Bounds on the spin states of a linear trimer of e_g ions with eight electrons

The cluster has six orbitals and eight electrons, with model parameters in eV:
- ions A, B and C: orbitals z² and x²−y² at ε = 0, with z² raised by 0.3; U = 2.5, J = 0.5
Each atom has Σ εᵢnᵢ + U Σ nᵢ↑nᵢ↓, plus Kanamori's (U − 5J/2)nᵢnⱼ − 2J Sᵢ·Sⱼ + J(c†ᵢ↑c†ᵢ↓cⱼ↓cⱼ↑ + h.c.) for each pair of its orbitals. The hopping −t Σσ (c†ᵢσ cⱼσ + h.c.) has t = 0.4 for A(z²)–B(z²) and B(z²)–C(z²); t = 0.2 for A(x²−y²)–B(x²−y²) and B(x²−y²)–C(x²−y²).

E(S) is this finite model's lowest energy with total spin S, measured from 11.9 eV, the rounded minimum without hopping. Which spin is lowest, and how much of the Hilbert space does a proof need?

Bounds are rounded outwards (lower ones down, upper ones up). Unless stated otherwise, differences and percentages come from the printed numbers.

Write n(s) for an atom with n electrons and spin s. The atomic multiplets used below are
- A, B and C: 1(1/2) at 0; 2(1) at 1.3; 2(0) at 2.217 and 2.3; 3(1/2) at 5.3 and 5.6; 4(0) at 10.6

Sort the states of spin S into classes by the multiplet on each atom, merging classes that differ by a symmetry of the bond pattern. If a state's parts have lengths xₖ, then ⟨H⟩ ≥ Σ fₖxₖ² − 2Σ τₖₗxₖxₗ, where fₖ is class k's atomic energy and τₖₗ, for l < k, is the norm of the hopping between two classes. So this comparison matrix's lowest eigenvalue bounds E(S) from below. H also conserves the parity of the electron count in each of {A(z²), B(z²), C(z²)} and {A(x²−y²), B(x²−y²), C(x²−y²)}, so each parity sector can have its own matrix, and E(S) is at least the least of their bounds. Numerically a lowest state lies in (odd, odd) for S = 0 and 1 and (even, even) for S = 2. There the matrix has 26 classes for S = 0, 26 classes for S = 1 and five classes for S = 2, of which the table lists the main ones.

class | A B C | f | τ to earlier rows, S = 0 | τ to earlier rows, S = 1 | τ to earlier rows, S = 2 | x² at the bound, S = 1 | true weight
1 | 3(1/2) 2(1) 3(1/2) | 0 | – | – | no such state | 0.265 | 0.347
2 | 3(1/2) 3(1/2) 2(1) | 0 | 0.141 to 1 | 0.245 to 1 | no such state | 0.479 | 0.461
3 | 3(1/2) 3(1/2) 2(1) | 5.3 + 5.6 + 1.3 − 11.9 = 0.3 | no such state | no such state | – | – | –
4 | 3(1/2) 2(1) 3(1/2) | 0.3 | no such state | no such state | 0.400 to 3 | – | –
5 | 3(1/2) 3(1/2) 2(1) | 5.6 + 5.3 + 1.3 − 11.9 = 0.3 | no such state | no such state | 0.200 to 4 | – | –
6 | 3(1/2) 3(1/2) 2(1) | 0.6 | – | – | no such state | 0.018 | 0.0001
7 | 3(1/2) 2(0) 3(1/2) | 1 | 0.245 to 2 | 0.245 to 2 | no such state | 0.033 | 0.027
8 | 3(1/2) 3(1/2) 2(0) | 1 | 0.245 to 1, 0.141 to 7 | 0.200 to 1, 0.141 to 7 | no such state | 0.016 | 0.011
9 | 3(1/2) 3(1/2) 2(0) | 1.217 | 0.603 to 1, 0.348 to 7 | 0.492 to 1, 0.348 to 7 | no such state | 0.042 | 0.051
10 | 3(1/2) 2(0) 3(1/2) | 1.217 | 0.426 to 2, 0.121 to 6, 0.246 to 8, 0.0486 to 9 | 0.426 to 2, 0.121 to 6, 0.246 to 8, 0.0486 to 9 | no such state | 0.046 | 0.028
11 | 2(1) 4(0) 2(1) | 1.3 | no such state | no such state | 0.283 to 3, 0.566 to 5 | – | –
12 | 4(0) 2(1) 2(1) | 1.3 | no such state | no such state | 0.400 to 3, 0.200 to 5 | – | –
13 | 2(1) 4(0) 2(0) | 2.217 | no such state | 0.492 to 2, 0.139 to 6, 0.200 to 9 | no such state | 0.022 | 0.020
14 | 4(0) 1(1/2) 3(1/2) | 4 | 0.693 to 1, 0.400 to 7, 0.174 to 10 | 0.566 to 1, 0.400 to 7, 0.174 to 10 | no such state | 0.009 | 0.011
the rest | … | … | … | … | … | 0.070 | 0.044

With their entries unrounded, the whole matrices' lowest eigenvalues are at least −0.611, −0.725 and −0.326. Next, keep all states below a cut in f. Alone they give an upper bound. Keeping their coupling to the rest, whose own block is replaced by floors from its comparison matrix, gives a lower bound. For S = 1 the cuts keep 27, 75 and 105 of 105 states. The last row is a verified diagonalization, and the others took 0.6 s in all.

method | E(0) | E(1) | E(2)
classes by charge alone | ≥ −1.227 | ≥ −1.163 | ≥ −0.733
classes by multiplet | ≥ −0.611 | ≥ −0.736 | ≥ −0.326
classes by multiplet and parity | ≥ −0.611 | ≥ −0.736 | ≥ −0.326
cut at 1 eV | [−0.611, −0.141] | [−0.736, −0.244] | [−0.326, −0.282]
cut at 3 eV | [−0.555, −0.403] | [−0.580, −0.482] | [−0.326, −0.325]
cut at 6 eV | [−0.527, −0.526] | [−0.579, −0.578] | [−0.326, −0.325]
all states | [−0.5264, −0.5263] | [−0.5785, −0.5784] | [−0.3260, −0.3259]

For S = 1 the multiplet bound in the sector shown misses the last row's upper end by 0.1466 eV, or 25% of |E(1)|, which measures the gain from hopping. Making the true state's couplings between classes all negative accounts for 22% of the unrounded slack; that part is interference around loops of classes. The ground state is a triplet, and the singlet is 52.0 to 52.2 meV higher. Given its upper bound, the rows down to the cut at 3 eV already exclude the other spins shown.

With every hopping scaled, the bound by multiplet and parity and a numerical eigenvector give these brackets.

factor | E(0) | E(1) | E(2) | width/|E(1)|
0.25 | [−0.0633, −0.0603] | [−0.092, −0.073] | [−0.07072, −0.07071] | 26%
0.5 | [−0.189, −0.171] | [−0.245, −0.196] | [−0.14143, −0.14142] | 25%
1.5 | [−1.210, −1.072] | [−1.476, −1.085] | [−0.71023, −0.71022] | 36%
2 | [−1.962, −1.732] | [−2.263, −1.663] | [−1.11051, −1.11050] | 36%